From D towards DQG, one inequality at a time: PF₂, (5e, 5o)

The model geometry is C2v, with these bond lengths in Å: each P–F 1.61. Angle: F1–P–F2 99°. H is the Coulomb Hamiltonian of 5 electrons in the 5 natural orbitals of a ²B₁ CASSCF/cc-pVDZ solution, with 14 inner orbitals (7 a₁, 1 a₂, 2 b₁, 4 b₂) kept full. This finite model is defined by its integrals in double precision, and its lower bounds say nothing about the continuum.

Orbitals (C2v labels; main atomic weights; outer means beyond the valence shells):
1 (a₁): σ(P–F); F 2p 69%, P 3p 23%
2 (b₂): σ(P–F); F 2p 78%, P 3p 14%
3 (b₁): P 3pπ
4 (a₁): σ*(P–F); P 3p 45%, F 2p 18%, non-valence 20%
5 (b₂): partly outer

The determinant Φ with occupations |22100⟩ and unpaired spins up lies at −539.6339 hartree. E is H's lowest doublet eigenvalue, in millihartree (mEh) from there, and −E will be called the correlation energy. Starting from the D lower bound, how much does each short violated inequality of type Q or G buy?

Energy bounds are rounded outwards (lower ones down, upper ones up). The gaps and percentages that follow come from the printed numbers.

⟨H⟩ is linear in the one- and two-electron density matrices (the moments), so its minimum under conditions that every state obeys is a lower bound, here certified in interval arithmetic. The minimizing moments are called the optimum. With annihilators a, occupations n = a†a and their total N, ⟨B†B⟩ ≥ 0 for any linear combination B of monomials aa (D), a†a† (Q) or a†a (G). With S_z = S = 1/2, the sum rules are ⟨X(N↑ − 3)⟩ = ⟨X(N↓ − 2)⟩ = ⟨XS₊⟩ = 0 for X = 1 or a†a.

Full CI (19 ²B₁ functions) gives a state Ψ with the leading weights |22100⟩ 0.982, |11111⟩ 0.0084, |02120⟩ 0.0030, |20120⟩ 0.0030, |20102⟩ 0.0019, |02102⟩ 0.0013 and occupations 1.983, 1.982, 1.000, 0.021, 0.015. Ψ proves E ≤ −40.2373 and is numerically exact, so a lower bound's gap to that is its own slack. D gives E ≥ −2412.4, a gap of 5895% of the correlation energy, and DQG gives E ≥ −40.3196 (0.20%, in 0.2 s). Each step below finds a few monomials that expose a violation in the last optimum, imposes the condition on all their combinations (a small block of its matrix), and minimizes again. Progress is given as a share of the way from D to DQG. Moments are uncertified, and those of the D optimum include the occupations 2.373, 2.419, 0.000, 0.127, 0.081.

Step 1. The optimum violates G on orbitals 1, 2 [σ(P–F)]. Take B₁ = a†₁↑a₂↓ and B₂ = a†₂↑a₁↓.
rounded mean of | Ψ | D
B₁†B₁ = (1−n₁↑)n₂↓ = n₂↓ − n₁↑n₂↓ | 0.004 | 0.048
B₂†B₂ = n₁↓(1−n₂↑) = n₁↓ − n₁↓n₂↑ | 0.005 | 0.031
B₁†B₂ = a†₂↓a₁↑a†₂↑a₁↓ = −a†₂↑a†₂↓a₁↓a₁↑ | −0.005 | 1.835
For B = B₁ − B₂, the last column gives ⟨B†B⟩ = 0.048 + 0.031 − 2×1.835 = −3.591, against 0.019 in Ψ. Then E ≥ −1467.7, up by 944.7, and 40% of the way.

Step 2. The optimum violates G on orbitals 1, 2 [σ(P–F)]. For B = a†₂↑a₁↑, B†B = n₁↑(1−n₂↑) = n₁↑ − n₁↑n₂↑ has the mean 0.009 in Ψ, but −1.232 in that optimum. Then E ≥ −1174.7, up by 293.0, and 52% of the way.

Step 3. The optimum violates G on orbitals 1, 2 [σ(P–F)] and 4 [σ*(P–F)]. Take B₁ = a†₄↑a₂↑ and B₂ = a†₁↑a₂↑.
rounded mean of | Ψ | after step 2
B₁†B₁ = n₂↑(1−n₄↑) = n₂↑ − n₂↑n₄↑ | 0.986 | 0.079
B₂†B₂ = (1−n₁↑)n₂↑ = n₂↑ − n₁↑n₂↑ | 0.009 | −0.047
B₁†B₂ = −n₂↑a†₁↑a₄↑ | 0.005 | −0.958
The last column's −0.047 for B₂ is already impossible, and the cross term makes it worse. For B = B₁ + B₂, ⟨B†B⟩ = 0.079 − 0.047 − 2×0.958 = −1.884, against 1.005 in Ψ. Then E ≥ −945.9, up by 228.8, and 62% of the way.

Step 4. The optimum violates G on orbitals 1, 2 [σ(P–F)] and 4 [σ*(P–F)]. Take B₁ = a†₂↑a₄↑ and B₂ = a†₁↓a₂↓.
rounded mean of | Ψ | after step 3
B₁†B₁ = (1−n₂↑)n₄↑ = n₄↑ − n₂↑n₄↑ | 0.005 | 0.136
B₂†B₂ = (1−n₁↓)n₂↓ = n₂↓ − n₁↓n₂↓ | 0.009 | 0.080
B₁†B₂ = a†₄↑a₂↑a†₁↓a₂↓ = −a†₁↓a†₄↑a₂↓a₂↑ | 0.000 | −0.750
In the last column the cross term's size exceeds the Cauchy–Schwarz limit √(0.136×0.080) = 0.104. For B = B₁ + B₂, ⟨B†B⟩ = 0.136 + 0.080 − 2×0.750 = −1.284, against 0.014 in Ψ. Then E ≥ −832.5, up by 113.4, and 67% of the way.

Step 5. The optimum violates Q on orbitals 1, 2 [σ(P–F)]. For B = a†₁↑a†₂↓, B†B = (1−n₁↑)(1−n₂↓) = 1 − n₁↑ − n₂↓ + n₁↑n₂↓ has the mean 0.004 in Ψ, but −0.479 in that optimum. Then E ≥ −612.8, up by 219.7, and 76% of the way.

Step 6. The optimum violates Q on orbitals 1, 2 [σ(P–F)]. For B = a†₁↓a†₂↑, B†B = (1−n₁↓)(1−n₂↑) = 1 − n₁↓ − n₂↑ + n₁↓n₂↑ has the mean 0.004 in Ψ, but −0.554 in that optimum. Then E ≥ −475.4, up by 137.4, and 82% of the way.

Step 7. The optimum violates G on orbitals 1, 2 [σ(P–F)]. Take B₁ = a†₁↑a₁↓ and B₂ = a†₂↑a₂↓.
rounded mean of | Ψ | after step 6
B₁†B₁ = (1−n₁↑)n₁↓ = n₁↓ − n₁↑n₁↓ | 0.004 | −0.074
B₂†B₂ = (1−n₂↑)n₂↓ = n₂↓ − n₂↑n₂↓ | 0.004 | −0.125
B₁†B₂ = a†₁↓a₁↑a†₂↑a₂↓ = a†₁↓a†₂↑a₂↓a₁↑ | −0.004 | 0.380
The last column's −0.125 for B₂ is already impossible, and the cross term makes it worse. For B = B₁ − B₂, ⟨B†B⟩ = −0.074 − 0.125 − 2×0.380 = −0.959, against 0.016 in Ψ. Then E ≥ −430.2, up by 45.2, and 84% of the way.

Step 8. The optimum violates Q on orbitals 1, 2 [σ(P–F)] and 5 [partly outer]. Take B₁ = a†₂↓a†₅↑ and B₂ = a†₁↑a†₁↓.
rounded mean of | Ψ | after step 7
B₁†B₁ = (1−n₂↓)(1−n₅↑) = 1 − n₂↓ − n₅↑ + n₂↓n₅↑ | 0.005 | 0.167
B₂†B₂ = (1−n₁↑)(1−n₁↓) = 1 − n₁↑ − n₁↓ + n₁↑n₁↓ | 0.004 | −0.021
B₁†B₂ = a₅↑a₂↓a†₁↑a†₁↓ = a†₁↑a†₁↓a₅↑a₂↓ | 0.000 | −0.532
The last column's −0.021 for B₂ is already impossible, and the cross term makes it worse. For B = B₁ + B₂, ⟨B†B⟩ = 0.167 − 0.021 − 2×0.532 = −0.918, against 0.009 in Ψ. Then E ≥ −382.0, up by 48.2, and 86% of the way.

Step 9. The optimum violates G on orbitals 1, 2 [σ(P–F)] and 5 [partly outer]. Take B₁ = a†₁↓a₅↓ and B₂ = a†₂↑a₁↑.
rounded mean of | Ψ | after step 8
B₁†B₁ = (1−n₁↓)n₅↓ = n₅↓ − n₁↓n₅↓ | 0.003 | 0.049
B₂†B₂ = n₁↑(1−n₂↑) = n₁↑ − n₁↑n₂↑ | 0.009 | 0.035
B₁†B₂ = a†₅↓a₁↓a†₂↑a₁↑ = a†₂↑a†₅↓a₁↓a₁↑ | 0.000 | 0.412
In the last column the cross term's size exceeds the Cauchy–Schwarz limit √(0.049×0.035) = 0.041. For B = B₁ − B₂, ⟨B†B⟩ = 0.049 + 0.035 − 2×0.412 = −0.740, against 0.012 in Ψ. Then E ≥ −338.8, up by 43.2, and 87% of the way.

Step 10. The optimum violates G on orbitals 1, 2 [σ(P–F)] and 4 [σ*(P–F)]. Take B₁ = a†₁↑a₂↑ and B₂ = a†₂↓a₄↓.
rounded mean of | Ψ | after step 9
B₁†B₁ = (1−n₁↑)n₂↑ = n₂↑ − n₁↑n₂↑ | 0.009 | 0.098
B₂†B₂ = (1−n₂↓)n₄↓ = n₄↓ − n₂↓n₄↓ | 0.005 | 0.026
B₁†B₂ = a†₂↑a₁↑a†₂↓a₄↓ = a†₂↑a†₂↓a₄↓a₁↑ | 0.000 | −0.478
In the last column the cross term's size exceeds the Cauchy–Schwarz limit √(0.098×0.026) = 0.050. For B = B₁ + B₂, ⟨B†B⟩ = 0.098 + 0.026 − 2×0.478 = −0.832, against 0.014 in Ψ. Then E ≥ −273.0, up by 65.8, and 90% of the way.

Some later steps, taken in the same way:
step | type | the block's lowest eigenvalue | E ≥ | of the way | gap over −E
15 | Q | −0.16 | −137.9 | 96% | 243%
20 | Q | −0.072 | −108.2 | 97% | 169%
30 | G | −0.016 | −87.5 | 98% | 117%
40 | Q | −0.0055 | −72.3 | 99% | 80%

At step 10, withdrawing the block of step 1, 2, 3, 4, 5, 6, 7, 8, 9 or 10 would cost 426.7, under 0.1, 15.5, 120.2, 33.4, 59.5, 79.7, 90.7, 65.3 or 65.8 mEh. After step 40, the whole matrices still have an eigenvalue of −0.044 in Q and −0.044 in G.